Torsional levels of 1,1,1,3,3,3-hexafluoro-2-propanol

Let φ be the H–C–O–H dihedral angle of 1,1,1,3,3,3-hexafluoro-2-propanol (SMILES OC(C(F)(F)F)C(F)(F)F). In cm⁻¹, on 2π-periodic functions,

H = −F d²/dφ² + V, F = 20.5, V = 549 + 71 cos φ − 202 cos 2φ + 278 cos 3φ − 17 cos 4φ − 19 cos 5φ.

V was fitted to MP2/def2-TZVP energies along a relaxed scan (rms error 10 cm⁻¹), and F to the inverse reduced moment of inertia; the rounded numbers define H. Let E₀ < E₁ < … be the levels whose states are even in φ. Bound the ground level E₀ and the spacings above it, and find what they prove about the shape of 1,1,1,3,3,3-hexafluoro-2-propanol. All claims are about this model, not about experiment.

Bounds, including derived ones, the tabulated min U and any figure marked "at least", are rounded outwards (lower ones down, upper ones up). Percentages come from the printed numbers.

Between 0° and 180°, V peaks at 0° (660.0) and 112° (939.1). The well at 56° has V = 401.38 and V″ = 1989.3, so its harmonic quantum is √(2·20.5·1989.3) = 285.59 and its harmonic ground level 544.18. The well at 180° has V = 0.00 and V″ = 3178.0, so its harmonic quantum is √(2·20.5·3178.0) = 360.97 and its harmonic ground level 180.49.

For any S(φ), Barta's inequality with exp S gives E₀ ≥ min U, where U = V − 20.5(S″ + S′²). A cosine series S makes U a polynomial in cos φ, whose minimum is checked by Sturm's theorem.

S = −4.2 cos φ gives U ≈ 368.2 − 15.1 cos φ − 21.2 cos 2φ + 278.0 cos 3φ − 17.0 cos 4φ − 19.0 cos 5φ, with the minima 90.6 at 62° and 86.1 at 180°.

S = −4.62 cos φ + 0.93 cos 2φ gives a U with the minima 170.91 at 72° and 170.09 at 167°.

S = −3.872738 cos φ + 1.544045 cos 2φ + 0.182744 cos 3φ gives a U with the minima 172.28472 at 146° and 172.28463 at 170°.

cosines in S | best min U found | distance to the upper bound 172.289426, relative to the zero-point energy 172 | time
1 | 86.1 | 50% | 80 ms
2 | 170.0 | 1.3% | 100 ms
3 | 172.2846 | 0.0028% | 200 ms
4 | 172.28888 | 0.00032% | 200 ms

Excited levels need another argument. Keep cos mφ for m ≤ M. Within the omitted waves H ≥ 20.5m², and only the first 5 of them couple back, so a finite matrix bounds every level from below. That floor passes E₁ only from m ≈ √(520.9/20.5) = 5.0. The upper ends are Ritz values, and the results after this table use M = 16. Rows that would repeat the one above are left out.

M | E₀ | E₁ | time
4 | [148, 193] | [494, 523] | 7 ms
6 | [171.1, 174.3] | [520.37, 521.27] | 8 ms
8 | [172.25, 172.39] | [520.868, 520.901] | 9 ms
10 | [172.2888, 172.2920] | [520.87906, 520.87929] | 10 ms
12 | [172.289419, 172.289461] | [520.879111, 520.879118] | 10 ms
14 | [172.289425, 172.289426] | [520.879112, 520.879113] | 10 ms

In this table Barta's bound with 4 cosines is passed at M = 12. The lowest harmonic level, 180.49, is too high by at least 8.1.

With E₁ in [520.879112, 520.879113], the spacing E₁ − E₀ is 348.58 to 348.59. The same truncation works in the other sector, where the bounds are subtracted before rounding. Among sin mφ, the lowest level is 324.85 to 324.86 above E₀. E₀ is about 487.7 below the lowest peak, at 0°.

Which levels belong to the well at 56°? A Ritz vector's residual, over the certified distance to the neighbouring levels, bounds the error in any probability (Davis–Kahan), here by 2×10⁻⁵. The weights from 0° to 112°, with its symmetric images, are:

level | energy | weight
E₀ | [172.289425, 172.289426] | ≤ 0.001
E₁ | [520.879112, 520.879113] | ≥ 0.999

So E₁ is the first of these levels to lie mostly in that range, and it is below the well's rim, 939.1. That conformer of 1,1,1,3,3,3-hexafluoro-2-propanol is 348.58 to 348.59 cm⁻¹ above the ground level. Against the well at 180°, the minima alone would say 401.38, and the harmonic levels 363.69.

Gaps and ratios use the printed bounds unless stated. Intermediate decimals and uncertified values are each rounded from full precision, but the harmonic levels and the differences between wells use the printed ones.